40 bosons on Haldane's sphere at 2l = 19 with Coulomb repulsion

N = 40 bosons share the 20 orbitals of one Landau level on a sphere, a finite shell with l = 19/2. That is one flux quantum above the value 2l = (1/2) N − 2 of the Read–Rezayi ν = 2 state. With n_m the number of pairs of angular momentum 2l − m (m even), and Haldane's pseudopotentials V_m as coefficients,
H = 0.9294 n₀ + 0.3578 n₂ + 0.2682 n₄ + 0.2278 n₆ + 0.2046 n₈ + 0.1897 n₁₀ + 0.1798 n₁₂ + 0.1732 n₁₄ + 0.169 n₁₆ + 0.1668 n₁₈.
These are the rounded values for 1/r (in units of e²/εℓ) in the n = 0 Landau level, with r the chord in magnetic lengths ℓ and radius √(19/2). There is no neutralizing background. Bound the ground-state energy E.

Bounds are rounded outwards (lower ones down, upper ones up), and the certificate's constant down. Gaps come from the printed numbers.

The 10 numbers n_m ≥ 0 sum to 780. Spread evenly over the pair states they give 289.08, the mean energy of all 1.4×10¹⁵ states. The occupations 4 0 0 0 13 0 0 0 0 0 0 0 15 0 0 0 0 0 8 0 of the L_z orbitals give E ≤ 252.60. An unrestricted condensate (0.2 s) gives E ≤ 256.18. Gaps to the best upper bound are given as shares of the 36.48 gained below that mean.

Minimizing ⟨H⟩ over mean n_m, under conditions that every state obeys, bounds E from below. The rank-k density multipole has the square G_k = 40 + 2 Σ R_k(m) n_m ≥ 0, where the 6j symbol in R_k(m) = 20(−1)^m{19/2 19/2 19−m; 19/2 19/2 k} makes it a polynomial in x = (19 − m)(20 − m)/199.5 − 1: R₁ = x, R₂ = (399 x² + 2 x − 133)/264.
With G₁ alone, the minimum 184.41 has n₄ ≈ 166.55 and n₆ ≈ 613.45, where R₁ ≈ 0.203, −0.088 and G₁ = 0. Dually, with rounded multipliers, every V_m ≥ 0.2399 + 0.1390 R₁, and Σ R_k n_m ≥ −20, so E ≥ 780·0.2399 − 20·0.1390 ≥ 184.34.
With G₁ and G₂ alone, the minimum 203.10 has n₂ ≈ 147.52, n₄ ≈ 442.07 and n₁₈ ≈ 190.41, where R₂ ≈ −0.069, −0.440, 0.970 and G₁ = G₂ = 0. Dually, again with rounded multipliers, every V_m ≥ 0.2670 + 0.1804 R₁ + 0.0807 R₂, so E ≥ 780·0.2670 − 20·0.2611 ≥ 203.03.
With G₁, …, G₃ alone, the minimum 213.69 has n₀ ≈ 2.05, n₂ ≈ 386.66, n₁₀ ≈ 312.09 and n₁₂ ≈ 79.20, where R₃ ≈ 0.547, −0.425, 0.418, 0.159 and G₁ = G₂ = G₃ = 0.
With G₁, …, G₄ alone, the minimum 232.80 has n₀ ≈ 46.20, n₂ ≈ 282.57, n₈ ≈ 338.72, n₁₀ ≈ 30.23 and n₁₈ ≈ 82.28, where R₄ ≈ 0.365, −0.383, 0.024, −0.354, 0.900 and G₁ = G₂ = G₃ = G₄ = 0.
Each row gives the bound, and the multipole that its minimum violates most, both from unrounded n_m.
conditions | E ≥ | gap | worst multipole | time
G_k, k ≤ 1 | 184.41 | 187% | G₂ = −711 | <1 ms
G_k, k ≤ 2 | 203.10 | 136% | G₃ = −709 | <1 ms
G_k, k ≤ 3 | 213.69 | 107% | G₄ = −540 | <1 ms
G_k, k ≤ 4 | 232.80 | 54% | G₅ = −363 | 1 ms
G_k, k ≤ 5 | 237.95 | 40% | G₁₁ = −37 | 1 ms
G_k, k ≤ 6 | 238.10 | 40% | all ≥ 0 | 2 ms
Onsager's choice, subtracting the potential's own multipole expansion, gives 233.65 (gap 52%).

A rounded certificate for the full linear program subtracts
0.1515 G₁ + 0.1251 G₂ + 0.0884 G₃ + 0.0496 G₄ + 0.0195 G₅ + 0.004 G₆
from H, leaving the constant −17.52400 and pair energies ≥ 0.32764. So E ≥ 780·0.32764 − 17.52400 ≥ 238.03. The best trial state's excess of 14.57 over that sits, by unrounded values, in G₂ (29%), G₁ (27%), G₃ (20%), G₄ (13%), G₅ (6%) and n₄ (3%), with the other 2% in smaller terms. The unrounded certificate, which isn't printed, proves the stronger 238.10.

In all, 238.10 ≤ E ≤ 252.60, with the lower bound from the unrounded certificate.

The mean n_m at each optimum, and the structure factor from all the unrounded n_m (uncertified):
m | x | spread evenly | linear program | best trial
0 | 0.90 | 144.86 | 59.86 | 85.50
2 | 0.53 | 130.00 | 233.24 | 190.99
4 | 0.20 | 115.14 | 0 | 57.51
6 | −0.09 | 100.29 | 200.95 | 146.33
8 | −0.34 | 85.43 | 102.57 | 100.95
10 | −0.55 | 70.57 | 0 | 43.46
12 | −0.72 | 55.71 | 89.07 | 61.93
14 | −0.85 | 40.86 | 79.00 | 56.58
16 | −0.94 | 26.00 | 0 | 35.84
18 | −0.99 | 11.14 | 15.30 | 0.91
G_k/40 for k = 1, …, 12, linear program: 0, 0, 0, 0, 0, 0, 8.16, 8.02, 1.39, 2.56, 0.28, 1.94.
Best trial: 0.65, 0.85, 0.84, 0.93, 1.09, 1.40, 6.22, 4.54, 3.28, 1.99, 2.21, 2.02.

Adding ⟨H⟩ ≤ 252.6 and extremizing each quantity proves that every ground state has 59.85 ≤ ⟨n₀⟩ ≤ 97.76, 61.21 ≤ ⟨n₂⟩ ≤ 253.92, ⟨G₇⟩ ≤ 434.26 and G₁ ≤ 95.8. As L(L + 1) = 99.75 G₁, its angular momentum is L ≤ 97, out of a possible 380.